Proving the ground-state spin of a seven-site cluster with eight bonds as the repulsion varies

The seven sites have one orbital each, and the eight bonds are 1–2–3–4–5–6, 1–6, 1–7 and 4–7. The Hamiltonian is H = −t Σ hᵢⱼ + U Σ nᵢ↑nᵢ↓ + V Σ (nᵢ − 1)(nⱼ − 1), where hᵢⱼ = Σσ (c†ᵢσ cⱼσ + h.c.) hops along a bond. Here t = 1 and V = 2 on the bonds, so energies are in units of t.

E(S) is the finite model's lowest energy with five electrons and total spin S. Which spin is lowest at each point of 4 ≤ U ≤ 12?

Lower bounds are rounded down, intervals where the spin is proved are rounded inwards, and those that contain a crossing outwards. Percentages come from the printed intervals.

The one-electron levels are −2.343, −1 (twice), −0.471, 1, 1.814 and 2, so five free electrons leave an open shell, with three in the two orbitals at −1. Values on a grid prove nothing in between, but each E is a minimum of functions linear in U, and so is concave. It therefore lies above the chord through any two lower bounds, between their points, and below the straight line ⟨H(U)⟩ of any one trial state, whose slope is that state's number of doubly occupied sites. The lower bounds below come from verified Cholesky factorizations (the numbers of multiplets are 490 for S = 1/2 and 224 for S = 3/2; 0.3 s in all), and the lines from the lowest state at each point, rounded upwards.

U | E(1/2) ≥ | line above E(1/2) | E(3/2) ≥ | line above E(3/2) | other spins ≥
4 | −7.0664 | −10.6617 + 0.8989U | −6.1963 | −8.0826 + 0.4717U | −3.4756
7 | −5.1986 | −7.8844 + 0.3837U | −5.1614 | −6.826 + 0.2379U | −3.4756
7.3 | −5.0890 | −7.6278 + 0.3479U | −5.0926 | −6.7086 + 0.2214U | −3.4756
8 | −4.8714 | −7.0843 + 0.2767U | −4.9498 | −6.4516 + 0.1878U | −3.4756
12 | −4.2655 | −5.131 + 0.0722U | −4.4487 | −5.4281 + 0.0817U | −3.4756

The lines above E(3/2) from U = 8 and 12 meet at U ≈ 9.6466, at a height of −4.6400. The nearest rival chord, under E(1/2), is at −4.6220 there and clears both ends too, so S = 3/2 on that whole interval. Between U = 7 and 7.3, the chord under E(3/2) minus the line −7.8844 + 0.3837U above E(1/2) goes from 0.0371 to −0.00921, which gives S = 1/2 from 7 up to 7.240. Between U = 7.3 and 7, the chord under E(1/2) minus the line −6.7086 + 0.2214U above E(3/2) goes from 0.00338 to −0.0398, which gives S = 3/2 from 7.3 down to 7.277. The points were chosen one at a time, each near the middle of a long stretch that was still open. Using every interval's chords and the lines from its two ends, they decide this much:

point added | proved | share of the range left open
4 and 12 | S = 1/2 on (4, 5.27); S = 3/2 on (11.33, 12) | 76%
8 | S = 1/2 on (4, 5.48); S = 3/2 on (7.79, 12) | 29%
7 | S = 1/2 on (4, 7.21); S = 3/2 on (7.43, 12) | 2.8%
7.3 | S = 1/2 on (4, 7.262); S = 3/2 on (7.277, 12) | 0.19%

The doublet and the quartet cross somewhere in 7.262 ≤ U ≤ 7.277. At U = 7.3 their lines' slopes are 0.3479 and 0.2214, so raising U favours the quartet.